Density-matrix bounds for HCPH⁻ as it twists about C–P, (8e, 7o)

The model geometry is planar Cs, with these bond lengths in Å: C–P 1.70; C–H1 1.13; P–H2 1.47. Angles: H1–C–P 101°, H2–P–C 102°. Dihedral: H1–C–P–H2 180°. From there the two halves turn rigidly about C–P, until the dihedral H1–C–P–H2 is θ = 0°, 30°, 60°, 90°, 120°, 150° and 180°. At each point H is the Coulomb Hamiltonian of 8 electrons in the 7 natural orbitals of a singlet CASSCF/cc-pVDZ solution, with 8 inner orbitals kept full. This finite model is defined by its integrals in double precision, and its lower bounds say nothing about the continuum.

Orbitals at 180° (main atomic weights):
1: on C; C 2s 67%, C 2p 20%
2: σ(C–H1); C 2p 49%, H1 1s 45%
3: σ(C–P); C 2p 53%, P 3p 42%
4: π(C–P); P 3p 66%, C 2p 33%
5: π*(C–P); C 2p 65%, P 3p 34%
6: σ*(C–P); P 3p 38%, C 2p 35%
7: σ*(C–H1); H1 1s 46%, C 2p 34%

E(θ) is H's lowest singlet eigenvalue, in millihartree (mEh) from −379.660 hartree. The correlation energy will mean its depth below the restricted Hartree–Fock solution of H that is reached from Φ, the closed-shell determinant of these orbitals with most weight in that state. How do the lower bounds hold up along this path, and do MP2 or coupled cluster fall below them?

Energy bounds are rounded outwards (lower ones down, upper ones up), and MP2, CCSD and CCSD(T) energies towards E. The bounds' gaps, and the percentages that follow, come from the printed numbers.

⟨H⟩ is linear in the one- and two-electron density matrices (the moments), so its minimum under conditions that every state obeys is a lower bound, here certified in interval arithmetic. The minimizing moments are called the optimum. With annihilators a, occupations n = a†a and their total N, ⟨B†B⟩ ≥ 0 for any linear combination B of monomials aa (D), a†a† (Q) or a†a (G). For aaa (T1) or a†aa (T2), the three-electron terms cancel in ⟨B†B + BB†⟩ ≥ 0. The moments are spin-invariant, and obey the sum rules ⟨X(N − 8)⟩ = ⟨XS_z⟩ = 0 for X = 1 or a†a.

Full CI gives the trial state Ψ, which is numerically exact, so the gaps below are the lower bounds' own slack.
θ | natural occupations | weight of Φ | correlation energy | E ≤
0° | 1.99 1.98 1.97 1.94 0.07 0.03 0.02 | 0.94 | 74.2 | −71.352
30° | 1.99 1.98 1.97 1.93 0.08 0.03 0.02 | 0.93 | 75.3 | −61.635
60° | 1.99 1.98 1.97 1.91 0.10 0.03 0.03 | 0.92 | 78.6 | −32.081
90° | 1.99 1.98 1.97 1.59 0.42 0.03 0.02 | 0.77 | 89.8 | 12.542
120° | 1.99 1.98 1.97 1.90 0.11 0.03 0.03 | 0.92 | 78.7 | −27.161
150° | 1.99 1.98 1.97 1.93 0.08 0.03 0.02 | 0.93 | 75.3 | −62.986
180° | 1.99 1.98 1.97 1.94 0.07 0.03 0.02 | 0.94 | 74.4 | −75.682

Lower bounds, with each gap as a share of the correlation energy:
θ | DQ | DQG | DQG+T1 | DQG+T1+T2
0° | −333 (353%) | −79.06 (10%) | −74.53 (4.3%) | −71.655 (0.41%)
30° | −327 (352%) | −69.69 (11%) | −65.00 (4.5%) | −61.944 (0.41%)
60° | −306 (348%) | −41.24 (12%) | −35.96 (4.9%) | −32.406 (0.41%)
90° | −244 (286%) | 0.10 (14%) | 7.66 (5.4%) | 12.164 (0.42%)
120° | −298 (344%) | −36.59 (12%) | −31.23 (5.2%) | −27.501 (0.43%)
150° | −334 (360%) | −70.89 (10%) | −66.41 (4.5%) | −63.308 (0.43%)
180° | −347 (365%) | −83.12 (10%) | −78.90 (4.3%) | −75.998 (0.42%)
mean seconds | 0.2 | 0.3 | 0.5 | 4.6

Next is the DQG optimum, uncertified. An eigenvalue is the least value of a condition's mean square over B with coefficients of norm 1 (– if above −10⁻⁵).
θ | DQG gap | largest difference from Ψ's occupations | T1 eigenvalue | T2 eigenvalue | gap closed by T1
0° | 7.708 | 0.016 | −0.0055 | −0.0083 | 59%
30° | 8.055 | 0.018 | −0.0058 | −0.0086 | 58%
60° | 9.159 | 0.025 | −0.0066 | −0.0094 | 58%
90° | 12.442 | 0.043 | −0.0089 | −0.013 | 61%
120° | 9.429 | 0.027 | −0.0064 | −0.0095 | 57%
150° | 7.904 | 0.018 | −0.0057 | −0.0084 | 57%
180° | 7.438 | 0.016 | −0.0052 | −0.0081 | 57%

At 90°, where the DQG gap is largest in mEh, Ψ has the leading weights |2222000⟩ 0.769, |2220200⟩ 0.194, |2202020⟩ 0.0041 (digits are occupations of that point's natural orbitals, in order). The DQG optimum violates T1, for example on orbitals 1, 3 [σ(C–P, C–H1)] and 6 [σ*(C–P, C–H1)]. For B = a₆↑a₃↑a₁↓ (braces are anticommutators), {B†, B} = n₁↓n₃↑n₆↑ + (1−n₁↓)(1−n₃↑)(1−n₆↑) = 1 − n₁↓ − n₃↑ − n₆↑ + n₁↓n₃↑ + n₁↓n₆↑ + n₃↑n₆↑ has the mean 0.0030 in Ψ, but −0.0019 in that optimum. Alone, this inequality gives E ≥ 0.21, closing 0.9% of the gap.

That optimum also violates T2, for example on orbitals 2 [σ(C–P)], 3 [σ(C–P, C–H1)] and 6, 7 [σ*(C–P, C–H1)]. Take B₁ = a†₆↓a₇↑a₃↑, B₂ = a†₃↓a₃↑a₂↑ and B₃ = a†₇↓a₆↑a₃↑.
rounded mean of | Ψ | DQG
{B₁†, B₁} = n₃↑(1−n₆↓)n₇↑ + (1−n₃↑)n₆↓(1−n₇↑) = n₆↓ − n₃↑n₆↓ + n₃↑n₇↑ − n₆↓n₇↑ | 0.0134 | 0.0141
{B₂†, B₂} = n₂↑n₃↑(1−n₃↓) + (1−n₂↑)(1−n₃↑)n₃↓ | 0.0053 | 0.0039
{B₃†, B₃} = n₃↑n₆↑(1−n₇↓) + (1−n₃↑)(1−n₆↑)n₇↓ | 0.0035 | 0.0010
{B₁†, B₂} = −[n₃↑ + (1−n₃↑)]a†₃↓a†₇↑a₆↓a₂↑ = −a†₃↓a†₇↑a₆↓a₂↑ | −0.0035 | −0.0050
{B₁†, B₃} = −[n₃↑ + (1−n₃↑)]a†₇↑a†₇↓a₆↓a₆↑ = −a†₇↑a†₇↓a₆↓a₆↑ | −0.0033 | −0.0044
{B₂†, B₃} = −[n₃↑ + (1−n₃↑)]a†₂↑a†₇↓a₆↑a₃↓ = −a†₂↑a†₇↓a₆↑a₃↓ | 0.0002 | −0.0006
For B = B₁ + B₂ + 2B₃, the last column gives ⟨B†B + BB†⟩ = 0.0141 + 0.0039 + 4×0.0010 − 2×0.0050 − 4×0.0044 − 4×0.0006 = −0.0080, against 0.0133 in Ψ. Alone, this 3×3 block gives E ≥ 0.21, closing 0.9% of the gap.

At 180°, Ψ has the leading weights |2222000⟩ 0.938, |2220200⟩ 0.022, |2211110⟩ 0.013. The DQG optimum violates T2, for example on orbitals 3 [σ(C–P)], 5 [π*(C–P)] and 6 [σ*(C–P)]. For B = a†₅↓a₆↑a₃↑, {B†, B} = n₃↑(1−n₅↓)n₆↑ + (1−n₃↑)n₅↓(1−n₆↑) = n₅↓ − n₃↑n₅↓ + n₃↑n₆↑ − n₅↓n₆↑ has the mean 0.0014 in Ψ, but −0.0020 in that optimum. Alone, this inequality gives E ≥ −83.06, closing 0.8% of the gap.

That optimum also violates T1, for example on orbitals 2 [σ(C–H1)], 4 [π(C–P)], 5 [π*(C–P)] and 7 [σ*(C–H1)]. Take B₁ = a₇↓a₇↑a₄↑ and B₂ = a₇↓a₅↑a₂↑.
rounded mean of | Ψ | DQG
{B₁†, B₁} = n₄↑n₇↑n₇↓ + (1−n₄↑)(1−n₇↑)(1−n₇↓) = 1 − n₄↑ − n₇↑ − n₇↓ + n₄↑n₇↑ + n₄↑n₇↓ + n₇↑n₇↓ | 0.0390 | 0.0441
{B₂†, B₂} = n₂↑n₅↑n₇↓ + (1−n₂↑)(1−n₅↑)(1−n₇↓) | 0.0030 | 0.0008
{B₁†, B₂} = [n₇↓ + (1−n₇↓)]a†₄↑a†₇↑a₅↑a₂↑ = a†₄↑a†₇↑a₅↑a₂↑ | −0.0094 | −0.0106
In the last column the cross term's size exceeds the Cauchy–Schwarz limit √(0.0441×0.0008) = 0.0059. For B = B₁ + 3B₂, ⟨B†B + BB†⟩ = 0.0441 + 9×0.0008 − 6×0.0106 = −0.0123, against 0.0096 in Ψ. Alone, this 2×2 block gives E ≥ −83.08, closing 0.5% of the gap.

MP2, CCSD (iterated from the CISD amplitudes) and CCSD(T) are floating-point values for the same H, on the restricted Hartree–Fock solution that Φ relaxes to. A value below a lower bound is marked with the first rung that shows it. Unmarked values lie above E.
θ | HOMO–LUMO gap (hartree) | MP2 | CCSD | CCSD(T)
0° | 0.50 | −55.5 | −69.89 | −70.95
30° | 0.48 | −45.3 | −60.10 | −61.21
60° | 0.42 | −13.6 | −30.29 | −31.60
90° | 0.30 | 46.5 | 15.5 | 12.00 < DQG+T1+T2
120° | 0.41 | −8.4 | −25.27 | −26.64
150° | 0.48 | −47.1 | −61.37 | −62.53
180° | 0.50 | −60.6 | −74.14 | −75.25
CCSD(T) is below this H's exact energy at 90°, by at least 12.164 − 12.00 = 0.164 mEh (0.18% of the correlation energy).

One point's lower bound and another's upper bound enclose E(90°) − E(180°), which the trial energies put at 88.224.
conditions | at least | at most | width over that
DQG | 0.10 − (−75.682) = 75.782 | 12.542 − (−83.12) = 95.662 | 23%
DQG+T1 | 7.66 − (−75.682) = 83.342 | 12.542 − (−78.90) = 91.442 | 9.2%
DQG+T1+T2 | 12.164 − (−75.682) = 87.846 | 12.542 − (−75.998) = 88.54 | 0.79%
DQG+T1 proves that 180° is the lowest of these points in this orbital space, whereas DQG cannot rule out 0°.